Is there a gap in a qutrit chain with the move 02 ↔ 11?

Each site of an infinite chain has the states |0⟩, |1⟩, |2⟩, and H = Σhᵢ, where hᵢ acts on 2 consecutive sites as P₁ + P₂, with orthogonal projectors on
P₁: |02⟩ − 2|11⟩
P₂: |22⟩
Bound Δ, the infimum of the positive spectrum over all finite defects and domain walls between zero-energy states.

All bounds are rounded outwards (lower ones down, upper ones up). The percentage width comes from the printed bounds.

The moves conserve the count N(1) + 2N(2). Up to period 3, the repeating patterns on which no term acts are 0, 01, 12, 001 and 012.

Upper bounds. H maps a finite defect in such patterns only to other shapes and positions of it, and any positive level among these is at least Δ. A search of thousands of defects for low levels gave these examples:
- …000 22 000… and …000 112 000… form a closed class, which stays in place. On it 5H = [[6,−2], [−2,4]]. Here the lowest level is (5 − √5)/5 ≤ 0.5528.
- …000 21 000…, …000 111 000… and …000 102 000… form a closed class, which stays in place. On it 5H = [[1,−2,0], [−2,8,−2], [0,−2,1]]. Here there is 1 zero mode, and the next level is 1/5.
- …000 2121…, …000 11 1212… and …000 102 2121… form a closed class, which stays in place. On it 5H = [[1,−2,0], [−2,8,−2], [0,−2,6]]. Here the lowest level is (5 − √21)/5 ≤ 0.08349.
- …000 20202021 000… reaches 55 shapes. Keeping 3, 10, 40, 55 of them, always adding the narrowest neighbour (widths up to 8, 8, 9, 9), and minimizing ⟨H²⟩/⟨H⟩, which ignores zero modes, gives Δ ≤ 1.31, 0.856, 0.152, 0.0826.

On 3 sites, h₁+h₂ splits the strings on which it acts into connected classes:
002 011 (and 2 more with this spectrum): [[1,−2], [−2,4]]/5, eigenvalues 0, 1
021 102 111: [[1,0,−2], [0,1,−2], [−2,−2,8]]/5, eigenvalues 0, 1/5, 9/5
022 112: [[6,−2], [−2,4]]/5, characteristic polynomial 5x² − 10x + 4, eigenvalues (5 − √5)/5, (5 + √5)/5
122 (and 2 more with this spectrum): 1
222: 2

Lower bounds. Let εₘ be the least nonzero level of m consecutive terms with open ends. Terms more than 1 apart commute, so their products are ≥ 0, and ‖h‖ ≤ 1. Squaring the block and adding its translates, as Knabe did, then gives Δ ≥ (mεₘ − 1)/(m − 1), which no length below makes positive. Gosset and Mozgunov's weights j(m + 1 − j) on the terms give (ε₇ − 1/12) at m = 7. More flexibly, a semidefinite program makes Σᵢⱼhᵢhⱼ/(m − |i − j|) − γΣhᵢ/m + Y⊗1 − 1⊗Y ≥ 0 on the block, where Y acts on the excited states of m − 1 terms, within each class of strings that they connect. Over all translates Y cancels and only distant products are missing, so H² ≥ γH and Δ ≥ γ.
m | largest matrix | εₘ ≥ | in the class of | Gosset–Mozgunov | unknowns in Y | γ | seconds
2 | 3 | 1/5 | 021 | none | 2 | fails (≈ −0.60) | 0.02
3 | 5 | 0.0834 | 0212 | none | 13 | fails (≈ −0.038) | 0.04
4 | 8 | 0.0834 | 00212 | none | 63 | 0.0495 | 0.4
5 | 13 | 0.0834 | 000212 | none | 268 | 0.0596 | 1
6 | 21 | 0.0834 | 0000212 | none | 1073 | 0.0596 | 5
7 | 34 | 0.0834 | 00000212 | 0.0000666 | 4153 | 0.0596 | 26

What mattered at m = 6. Each version of that inequality is limited by a worst block state (uncertified), whose products at distance 0, 1, … add up to about the best γ, in units of its energy. With Y = 0 it has 11, 24, 25, 23, 14, 3% of its energy on successive terms (averaged over degenerate states), whereas Y forces equal shares.
version | % of its energy in the leading parts of h | products by distance | γ
Y = 0 | P₁: 88, P₂: 12 | 1.000, −1.100, ≈0, ≈0, ≈0, ≈0 | none
no products beyond distance 1 | P₁: 100 | 1.000, −1.190 | none
full | P₁: 100 | 1.0000, −1.0663, 0.1260, ≈0, ≈0, ≈0 | 0.0596

So 0.0596 ≤ Δ ≤ 0.0826, a width of 28% of the upper bound.